Proving the ground-state spin of a C₈H₈ non-Kekulé diradical with one triangle as a hopping varies

The molecule is C₈H₈, with the SMILES [CH2]C([CH2])=CC=C1C=C1. Its eight carbons, numbered in that order, have one π orbital each, and the eight bonds are 1–2–3, 4–5–6–7–8, 2–4 and 6–8. The Hamiltonian is H = −t Σ hᵢⱼ + U Σ nᵢ↑nᵢ↓ + V Σ (nᵢ − 1)(nⱼ − 1), where hᵢⱼ = Σσ (c†ᵢσ cⱼσ + h.c.) hops along a bond. Here t = 1, U = 4 and V = 1 on the bonds, so energies are in units of t.

Let H(λ) be this Hamiltonian with the hopping on 6–7 and 6–8 multiplied by λ. E(S) is the finite model's lowest energy with eight electrons and total spin S. Which spin is lowest at each point of 0.8 ≤ λ ≤ 1.6?

Lower bounds are rounded down, intervals where the spin is proved are rounded inwards, and those that contain a crossing outwards. Percentages come from the printed intervals.

Values on a grid prove nothing in between, but each E is a minimum of functions linear in λ, and so is concave. It therefore lies above the chord through any two lower bounds, between their points, and below the straight line ⟨H(λ)⟩ of any one trial state, whose slope is that state's hopping energy on the scaled bonds per unit λ. The lower bounds below come from verified Cholesky factorizations (the numbers of multiplets are 1764 for S = 0 and 2352 for S = 1; 13 s in all), and the lines from the lowest state at each point, rounded upwards.

λ | E(0) ≥ | line above E(0) | E(1) ≥ | line above E(1) | other spins ≥
0.8 | −4.4669 | −3.7788 − 0.8599λ | −4.6694 | −3.9862 − 0.8538λ | −3.6743
1.16 | −4.9999 | −2.3038 − 2.3241λ | −5.0277 | −3.7184 − 1.1285λ | −4.3250
1.2 | −5.0933 | −2.2756 − 2.3479λ | −5.0734 | −3.6852 − 1.1566λ | −4.4112
1.6 | −6.0697 | −2.0443 − 2.5157λ | −6.0533 | −2.012 − 2.5257λ | −5.3456

The lines above E(0) from λ = 1.2 and 1.6 meet at λ ≈ 1.37843, at a height of −5.5120. The nearest rival chord, under E(1), is at −5.5105 there and clears both ends too, so S = 0 on that whole interval. Between λ = 1.16 and 1.2, the chord under E(0) minus the line −3.7184 − 1.1285λ above E(1) goes from 0.02756 to −0.0207, which gives S = 1 from 1.16 up to 1.182. Between λ = 1.2 and 1.16, the chord under E(1) minus the line −2.2756 − 2.3479λ above E(0) goes from 0.01968 to −0.028536, which gives S = 0 from 1.2 down to 1.184. The points were chosen one at a time, each near the middle of a long stretch that was still open. Using every interval's chords and the lines from its two ends, they decide this much:

point added | proved | share of the range left open
0.8 and 1.6 | S = 1 on (0.8, 0.975); S = 0 on (1.58, 1.6) | 76%
1.2 | S = 1 on (0.8, 1.15); S = 0 on (1.186, 1.6) | 4.5%
1.16 | S = 1 on (0.8, 1.1828); S = 0 on (1.1837, 1.6) | 0.11%

The triplet and the singlet cross somewhere in 1.1828 ≤ λ ≤ 1.1837. At λ = 1.2 their lines' slopes are −1.1566 and −2.3479, so raising λ favours the singlet.